Quantum energy of a crystal with the triangular structure at T = 1/8

An infinite planar crystal has lattice vectors (1, 0) and (0, 1) along two unit axes at 60°, with A of mass 1 at (0, 0). Each pair along a unit vector n has energy ½κ(n·(u − u′))² in its in-plane displacements, with κ = 3 at distance 1 and κ = 2 at distance √3. With ħ and Boltzmann's constant 1, bound W, the excess of the quantum over the classical mean energy per mode.

Bounds are rounded outwards (lower ones down, upper ones up), and the gaps between them come from the printed numbers.

W is the mean of g = T(y coth y − 1), y = 4√x, over the eigenvalues x = ω² of D, the matrix of force constants. As a sum of 2Tx/(x + ν²) over Matsubara frequencies ν, g(x) has derivatives of alternating sign. Since (a − b)² ≤ 2a² + 2b² for each spring, x is at most twice the highest ω² of one atom with the rest clamped, so x ≤ 30.

Each site has six springs of 3 and six springs of 2, so its own block of D has eigenvalues 15, 15 and it adds to tr D² 2×15² + 6×9 + 6×4 = 528.

For k = 0, 1, …, the moments mₖ = ⟨xᵏ⟩ begin 1, 15, 264, 20139/4, 403803/4, 16741305/8, 355062237/8, 61223050197/64. The means of (30 − x)xᵏ begin 15, 186, 11541/4, 200367/4, 7486875/8, 147176913/8.

A Gauss, Radau or Lobatto rule replaces the spectrum by a few weighted nodes with the same moments up to order K, fixing none, one or both ends of x's range as nodes. The others are the roots of a polynomial that is orthogonal under the weight which vanishes at those ends. The rule integrates a Hermite interpolant of g, whose remainder has one sign, so rules with a node at 0 give lower bounds and the others upper bounds.
K = 1: Lobatto gives (1/2) g(0) + (1/2) g(30), so W ≥ 1.306.
   Gauss gives g(15), so W ≤ 1.812.
K = 2: Radau gives (13/88) g(0) + (75/88) g(88/5), so W ≥ 1.681.
   Radau gives (75/88) g(62/5) + (13/88) g(30) ≈ 1.3940 + 0.3861, so W ≤ 1.781.
K = 3: Lobatto gives 0.1003 g(0) + 0.8276 g(3847/248) + 0.07206 g(30) ≈ 0 + 1.526 + 0.188, so W ≥ 1.714.
   Gauss, from the roots of 52x² − 1433x + 7767, gives 0.4040 g(7.416) + 0.5960 g(20.14) ≈ 0.500 + 1.263, so W ≤ 1.763.
K = 4: Radau, from the roots of 10356x² − 329044x + 2315183, gives 0.04903 g(0) + 0.48552 g(10.518) + 0.46545 g(21.256) ≈ 0 + 0.7266 + 1.0148, so W ≥ 1.741.
   Radau, from the roots of 15436x² − 381724x + 1764263, gives 0.3127 g(6.153) + 0.66029 g(18.577) + 0.02699 g(30) ≈ 0.349 + 1.340 + 0.071, so W ≤ 1.760.
K = 5: Lobatto, from the roots of x² − 29.76893x + 192.4680, gives 0.040743 g(0) + 0.42215 g(9.492) + 0.526616 g(20.2770) + 0.010494 g(30) ≈ 0 + 0.5975 + 1.1198 + 0.0274, so W ≥ 1.744.
   Gauss, from the roots of 454028x³ − 17391792x² + 183233934x − 442993395, gives 0.14045 g(3.440) + 0.48170 g(12.93) + 0.37785 g(21.934) ≈ 0.113 + 0.806 + 0.838, so W ≤ 1.757.

Gaps are relative to the last row's midpoint, W ≈ 1.75, and some odd K are skipped.
K | W ≥ | W ≤ | gap/W
6 | 1.7497 | 1.7556 | 0.34%
7 | 1.7507 | 1.7547 | 0.23%
8 | 1.7521 | 1.7545 | 0.14%
10 | 1.7529 | 1.7540 | 0.063%
12 | 1.75330 | 1.75381 | 0.029%
14 | 1.75345 | 1.75371 | 0.015%
16 | 1.75352 | 1.75366 | 0.0080%
18 | 1.753560 | 1.753627 | 0.0038%
These rules and 18 exact moments took 0.2 s. The Wigner–Kirkwood series begins 10 − 2816/15 + 245504/45 − 91887616/525 ≈ −169746, with growing terms. At K = 8, knowing only x ≤ 60 gives W ≤ 1.7546, and having no ceiling W ≤ 1.7547, which multiply the gap by 1.0 and 1.1.

The derivatives of √x alternate too, so the K = 18 rules put the zero-point energy per mode at 1.87810 ≤ ⟨ω⟩/2 ≤ 1.87857.